Completing the square for H₆⁵⁺ as a pentagonal pyramid

Nuclei 1–5 (charge 1) are at height z = 0, 1.7 from the z axis, at azimuths 0°, 72°, …, 288°; nucleus 6 (charge 1) is at (0,0,1.6). They are held fixed. An electron in ℝ³, at distances r₁, …, r₆ from them, has H = −½Δ − 1/r₁ − … − 1/r₆ in atomic units. We bound its ground energy E from below by an inequality that holds point by point.

Bounds are rounded outwards (lower ones down, upper ones up), and the proved floor on W also leaves a small margin. Gaps, and the percentages of them closed, come from the printed numbers.

For any real vector field F, ‖∇ψ + Fψ‖² ≥ 0 shows that E is at least the infimum of W = V + ½div F − ½|F|², V being H's potential. With unit vectors uᵢ pointing away from the nuclei, div uᵢ = 2/rᵢ. So F = u₁ + u₂ + u₃ + u₄ + u₅ + u₆ cancels V exactly, but reaches |F| = 6 far away and proves only E ≥ −18.

The point group C₅v makes the sites within {1–5} equivalent. The distances are
site | to 1 | to 2 | to 3 | to 4 | to 5 | to 6
1 | 0 | 1.998 | 3.23 | 3.23 | 1.998 | 2.33
6 | 2.33 | 2.33 | 2.33 | 2.33 | 2.33 | 0

Keep those cusps but let F = Σ fᵢuᵢ weaken with tᵢ = rᵢ/(rᵢ + 2). Then V + ½div F = Σ [(fᵢ − Zᵢ)/rᵢ + ½uᵢ·∇fᵢ], Zᵢ being the charges. Tuning the coefficients, and then searching among round ones nearby, gives
f₁ = 1 − 1.8t₁ − 4.3t₁² + 3.1t₁(t₂+t₅) − 0.8t₁(t₃+t₄) + 0.7t₁t₆,
f₆ = 1 − 2t₆ − 2.4t₆² + 0.8t₆(t₁+t₂+t₃+t₄+t₅),
and the others by symmetry. Far away every t is 1, so Σ fᵢ = 5×0.2 + 0.6 = 1.6 and W = −1.28. At some nearer points, in floating point, with W from the two rounded columns before it:
point | all tᵢ | all fᵢ | V + ½div F | ½F² | W
centroid | 0.46 0.46 0.46 0.46 0.46 0.40 | 0.36 0.36 0.36 0.36 0.36 0.56 | −3.091 | 0.038 | −3.129
midway 1–2 | 0.33 0.33 0.56 0.61 0.56 0.51 | 0.65 0.65 0.10 0.31 0.10 0.32 | −2.744 | 0.251 | −2.995
midway 1–6 | 0.37 0.48 0.56 0.56 0.48 0.37 | 0.61 0.26 0.21 0.21 0.26 0.66 | −2.865 | 0.171 | −3.036
midway 1–3 | 0.45 0.37 0.45 0.52 0.52 0.46 | 0.36 0.58 0.36 0.29 0.29 0.43 | −3.005 | 0.084 | −3.089
2 beyond 1, seen from the centroid | 0.50 0.64 0.72 0.72 0.64 0.67 | 0.67 0.11 0.19 0.19 0.11 0.30 | −1.240 | 1.170 | −2.410
At a nucleus W stays finite, but can depend on the direction of approach: −2.67 ± 0.23 at 1 and −2.85 ± 0.08 at 6. The lowest value that a search finds is −3.130, at the distances 1.7, 1.7, 1.7, 1.7, 1.7, 1.3 from the nuclei. Points prove nothing between them, so interval arithmetic covers space, up to symmetry, with about 40000 boxes, and proves W ≥ −3.14 in all of them and beyond. Hence E ≥ −3.14.

W is concave in the coefficients, so tuning them is a convex problem. The proved floors below come from unrounded coefficients, tuned with a penalty on their size and a margin far away to spare boxes; the last column is the optimum without those, on sample points and uncertified. If ten million boxes give no proof, the penalty is raised, and the table counts only the last try. Gaps are measured from the top of −3.0157 ≤ E ≤ −3.0142, which 18 Sturmian shells give in 2.5 s.
terms in fᵢ | coefficients | E ≥ | gap/(−E) | boxes | time | optimum
tᵢ | 2 | −4.54 | 51% | 1000 | 0.8 s | −4.48
up to tᵢ² | 4 | −4.49 | 49% | 2000 | 1.0 s | −4.44
up to tᵢ⁴ | 8 | −3.34 | 11% | 20000 | 0.6 s | −3.31
up to tᵢ², tᵢtⱼ | 8 | −3.105 | 3.0% | 100000 | 1.9 s | −3.101
up to tᵢ³, tᵢtⱼ | 10 | −3.06 | 1.5% | 600000 | 6.4 s | −3.058
up to tᵢ⁴, tᵢtⱼ, tᵢ²tⱼ, tᵢtⱼ² | 20 | −3.041 | 0.89% | 1000000 | 13 s | −3.040

From the optimum −4.44, two more powers of tᵢ close 79% of the gap, and the products tᵢtⱼ instead close 94%. Leaving out one product and its symmetric partners lowers the optimum −3.101 to −3.364 for t₁t₆ (2.33 apart), −3.195 for t₁t₂ (1.998 apart) and −3.153 for t₁t₃ (3.23 apart).